Certifying the spin gap of an open chain of 7 sites in the extended Hubbard model

The seven sites have one orbital each, and the six bonds are 1–2–…–7. The Hamiltonian is H = −t Σ hᵢⱼ + U Σ nᵢ↑nᵢ↓ + V Σ (nᵢ − 1)(nⱼ − 1), where hᵢⱼ = Σσ (c†ᵢσ cⱼσ + h.c.) hops along a bond. Here t = 1, U = 4 and V = 1.5 on the bonds, so energies are in units of t.

For seven electrons in this finite lattice model, E(S) is the lowest energy with total spin S. Which spin lies lowest, and by how much?

Bounds are rounded outwards (lower ones down, upper ones up, after a tiny safety margin that can shift even round values). Gaps and percentages come from the rounded numbers.

The one-electron levels are ±1.848, ±1.414, ±0.765 and 0, so seven free electrons leave an open shell, with one in the orbital at 0. That level is spanned by |1⟩ − |3⟩ + |5⟩ − |7⟩. Sites 1, 3, 5 and 7 form one sublattice, against three in the other, so Ovchinnikov's rule suggests S = 1/2.

S | multiplets | free electrons | E(S) ≤ (numerical eigenvector)
1/2 | 784 | −8.05 | −4.639
3/2 | 392 | −6.52 | −3.663
5/2 | 48 | −3.70 | −1.998
7/2 | 1 | 0.00 | 0.001

The trial states suggest Δ = E(3/2) − E(1/2) ≈ 0.976, but a positive lower bound on Δ needs a lower bound on E(3/2) above −4.639. We minimize ⟨H⟩ over moments for which ⟨A†B⟩ is a positive semidefinite matrix, and verify the dual solution in interval arithmetic. The sector enters as ⟨A†Z⟩ = 0 for Z = Σnᵢ − 7 and the total Sᶻ − S and S⁺, which annihilate a multiplet's top state. Moments are averaged over particle–hole conjugation and the symmetry (1↔7, 2↔6, 3↔5). Rung 0 draws A and B from 1, cᵢσ, nᵢ, nᵢ↑nᵢ↓, cᵢ↑cᵢ↓ and the spins Sᵢ, and each later rung adds a family, all together with adjoints, spin-rotated images and i ↔ j.

rung | added | moments | seconds | E(1/2) ≥ | E(3/2) ≥ | Δ ≥ | Δ ≤
0 | – | 101 and 101 | 0.07 | −8.055 | −6.524 | −1.885 | 4.392
1 | nᵢ↓cᵢ↑ on the 7 sites | 134 and 134 | 0.07 | −6.074 | −5.011 | −0.372 | 2.411
2 | c†c and cc on all 21 pairs (the D, Q and G conditions) | 575 and 575 | 1.1 | −4.739 | −3.709 | 0.930 | 1.076
3 | Sᶻᵢcⱼ↑ + S⁻ᵢcⱼ↓ on the 6 bonds | 635 and 635 | 1.3 | −4.735 | −3.709 | 0.930 | 1.072
4 | nᵢcⱼ↑ on the 6 bonds | 740 and 740 | 1.2 | −4.722 | −3.708 | 0.931 | 1.059
5 | c†ⱼ↓cᵢ↑cᵢ↓ on the 6 bonds | 885 and 885 | 2.1 | −4.707 | −3.704 | 0.935 | 1.044
6 | Sᶻᵢcₖ↑ + S⁻ᵢcₖ↓ on the 5 pairs i, k two bonds apart | 1035 and 1035 | 2.7 | −4.700 | −3.701 | 0.938 | 1.037
7 | the spin-½ parts of c†cc, one factor per site, on the 5 connected triples | 1576 and 1576 | 6.3 | −4.668 | −3.679 | 0.960 | 1.005

Rung 2 is the first to prove Δ > 0, and the last bracket is 4.6% as wide as the expected gap. For the other spins, rung 1 without the condition on S⁺ gives E(S) ≥ −2.893 for all S ≥ 5/2. So the ground state is a doublet, as the sublattice count suggested, and these bounds put every other spin at least 0.960 higher. Here the sectors are small enough for verified Cholesky factorizations of H − E. With the numerical eigenvectors they give −4.6393 ≤ E(1/2) ≤ −4.6392 and −3.6634 ≤ E(3/2) ≤ −3.6633, so 0.9758 ≤ Δ ≤ 0.9760. The differences of each rung's two lower bounds, 1.063, 1.030, 1.026, 1.014, 1.003, 0.999 and 0.989 from rung 1 on, are only estimates. At rung 7, a rotation-invariant mixture with only ⟨S²⟩ ≥ 15/4 has 707 moments and gives E(3/2) ≥ −3.987, a loss of 0.308. Keeping Sᶻ = 3/2 but dropping the condition on S⁺ gives −3.679, with no loss at these digits.

Some uncertified moments at rung 7, beside the symmetry-averaged trial states', are:

moment | S = 1/2, optimum | S = 1/2, trial | S = 3/2, optimum | S = 3/2, trial
⟨Sᶻ₁⟩ | 0.178 | 0.177 | 0.394 | 0.397
⟨Sᶻ₂⟩ | −0.070 | −0.077 | 0.089 | 0.083
⟨Sᶻ₃⟩ | 0.184 | 0.195 | 0.127 | 0.124
⟨Sᶻ₄⟩ | −0.084 | −0.091 | 0.281 | 0.293
⟨h₁₂⟩ | 1.407 | 1.431 | 0.730 | 0.730
⟨h₂₃⟩ | 0.925 | 0.909 | 1.259 | 1.283
⟨h₃₄⟩ | 1.148 | 1.147 | 0.769 | 0.745
electrons per orbital at −1.414 | 1.865 | 1.865 | 1.770 | 1.777
electrons per orbital at −0.765 | 1.761 | 1.766 | 1.121 | 1.115
electrons per orbital at 0.000 | 1.000 | 1.000 | 1.000 | 1.000
electrons per orbital at 0.765 | 0.239 | 0.234 | 0.879 | 0.885
electrons per orbital at 1.414 | 0.135 | 0.135 | 0.230 | 0.223

For other values of V the first rungs give these lower bounds on Δ.

V | E(1/2) ≤ | E(3/2) ≤ | difference | rung 1 | rung 2 | rung 3 | rung 4 | rung 5 | rung 6 | rung 7
0 | −3.583 | −2.861 | 0.722 | 0.338 | 0.666 | 0.668 | 0.672 | 0.679 | 0.686 | 0.704
0.5 | −3.882 | −3.095 | 0.787 | 0.180 | 0.737 | 0.737 | 0.741 | 0.747 | 0.753 | 0.771
1 | −4.229 | −3.360 | 0.869 | −0.046 | 0.821 | 0.821 | 0.824 | 0.829 | 0.834 | 0.853
2 | −5.139 | −4.011 | 1.128 | −0.820 | 1.080 | 1.080 | 1.080 | 1.082 | 1.084 | 1.108
4 | −10.039 | −6.297 | 3.742 | −1.926 | 3.011 | 3.011 | 3.092 | 3.132 | 3.157 | 3.321